Is the ground state in a magnetic field rotationally symmetric?

(a) A particle in the plane has H = −∇² − BL + B²r²/4 + v, with L its angular momentum, B = 1 and v = r/4 + 8/r². Let E(m) be its lowest energy with L = m. Without a field the ground state has m = 0. Prove or refute that it still has.
(b) As in (a), with v = 2r + 8/r².
(c) As in (a), with v = 4r + 8/r².

Bounds are rounded outwards (lower ones down, upper ones up). Differences and percentages come from the rounded numbers as printed.

(a) For ψ = rᵐe^(imθ)f(r) with m ≥ 0, f is a radial function in 2m + 2 dimensions with V = v + B²r²/4 − mB, and E(−m) = E(m) + 2mB.

For m = 5, V = r²/4 + r/4 − 5 + 8/r². Take f = φ = r⁸ e^(−4r), so that f′/φ = 8/r − 4. Averaging over the normalized φ², ⟨rⁿ⁺¹⟩/⟨rⁿ⟩ = (n + 28)/8, so ⟨1/r²⟩ = 32/351, ⟨1/r⟩ = 8/27, ⟨r⟩ = 7/2 and ⟨r²⟩ = 203/16. Then
  kinetic = ⟨16 − 64/r + 64/r²⟩ = 16 − 512/27 + 2048/351 = 112/39
  potential = ⟨r²/4 + r/4 − 5 + 8/r²⟩ = 203/64 + 7/8 − 5 + 256/351 = −5027/22464
and E(5) ≤ 112/39 − 5027/22464 = 59485/22464 < 2.65.

For m = 0, V = r²/4 + r/4 + 8/r². For real W(r), integrating ‖ψ′ + Wψ‖² by parts gives H = A†A + U, with A = d/dr + W and U = V + div W − W², where div W = W′ + W/r (it is enough to treat ψ that vanish near r = 0). As A†A ≥ 0, E(0) ≥ inf U, and a number lies under U if the difference can be written with no negative term. With W = ar, U = (1/4 − a²)r² + r/4 + 2a + 8/r², and inf U is largest near a = 0.183. For W = r/4,
  div W = 1/2 and W² = r²/16
  U = 3r²/16 + r/4 + 1/2 + 8/r²
  r²(U − 89/25) = 3r⁴/16 + r³/4 − 153r²/50 + 8 = (r − 12/5)²(3r²/16 + 23r/20 + 69/50) + 32/625 ≥ 0
so E(0) ≥ 89/25 = 3.56.

So the claim is false. Uncertified, the levels for m = 0 to 5 are 4.484, 3.671, 3.176, 2.890, 2.725 and 2.631. The proved E(0) − E(5) ≥ 3.56 − 2.65 = 0.91 is 49% of the numerical difference.

(b) For m = 2, V = r²/4 + 2r − 2 + 8/r². Take f = φ = r⁴ e^(−3r), so that f′/φ = 4/r − 3. Averaging over the normalized φ², ⟨rⁿ⁺¹⟩/⟨rⁿ⟩ = (n + 14)/6, so ⟨1/r²⟩ = 3/13, ⟨1/r⟩ = 6/13, ⟨r⟩ = 7/3 and ⟨r²⟩ = 35/6. Then
  kinetic = ⟨9 − 24/r + 16/r²⟩ = 9 − 144/13 + 48/13 = 21/13
  potential = ⟨r²/4 + 2r − 2 + 8/r²⟩ = 35/24 + 14/3 − 2 + 24/13 = 621/104
and E(2) ≤ 21/13 + 621/104 = 789/104 < 7.59.

For m = 0, V = r²/4 + 2r + 8/r². With W = br + a/r, U = (1/4 − b²)r² + 2r + 2b − 2ab + (8 − a²)/r², and inf U is largest near a = −1.57 and b = 0.500. For W = r/2 − 3/(2r),
  div W = 1 and W² = r²/4 − 3/2 + 9/(4r²)
  U = 2r + 5/2 + 23/(4r²)
  r²(U − 31/4) = 2r³ − 21r²/4 + 23/4 = (r − 7/4)²(2r + 7/4) + 25/64 ≥ 0
so E(0) ≥ 31/4 = 7.75.

So the claim is false. Uncertified, the levels for m = 0 to 4 are 8.483, 7.776, 7.555, 7.634 and 7.873. The proved E(0) − E(2) ≥ 7.75 − 7.59 = 0.16 is 17% of the numerical difference.

(c) For m = 1, V = r²/4 + 4r − 1 + 8/r². The state f = r² e^(−a²r²/2) has ⟨rⁿ⁺²⟩/⟨rⁿ⟩ = (n + 8)/(2a²) and ⟨r⟩ = 35√π/(32a), and kinetic energy 4a²/3. So ⟨H⟩ = 4a²/3 + 1/a² + 35√π/(8a) − 1 + 8a²/3, which has a minimum near a = 1.06, and a = 11/10 gives E(1) ≤ 121/75 + 100/121 + 175√π/44 − 1 + 242/75 < 11.716.

For m = 0, V = r²/4 + 4r + 8/r². With W = kr + b + a/r, U = (1/4 − k²)r² + (4 − 2bk)r − 2ak − b² + 2k + (b − 2ab)/r + (8 − a²)/r², and inf U is largest near a = −2.83, b = 1.17 and k = 0.500. For W = r/2 + 9/8 − 11/(4r),
  div W = 1 + 9/(8r) and W² = r²/4 + 9r/8 − 95/64 − 99/(16r) + 121/(16r²)
  U = 23r/8 + 159/64 + 117/(16r) + 7/(16r²)
  r²(U − 59/5) = 23r³/8 − 2981r²/320 + 117r/16 + 7/16 = (r − 33/20)²(23r/8 + 5/32) + r²/64 + 3r/3200 + 31/2560 ≥ 0
so E(0) ≥ 59/5 = 11.8.

So the claim is false. Uncertified, the levels for m = 0 to 3 are 12.2880, 11.6886, 11.7503 and 12.2104. The proved E(0) − E(1) ≥ 11.8 − 11.716 = 0.084 is 14% of the numerical difference.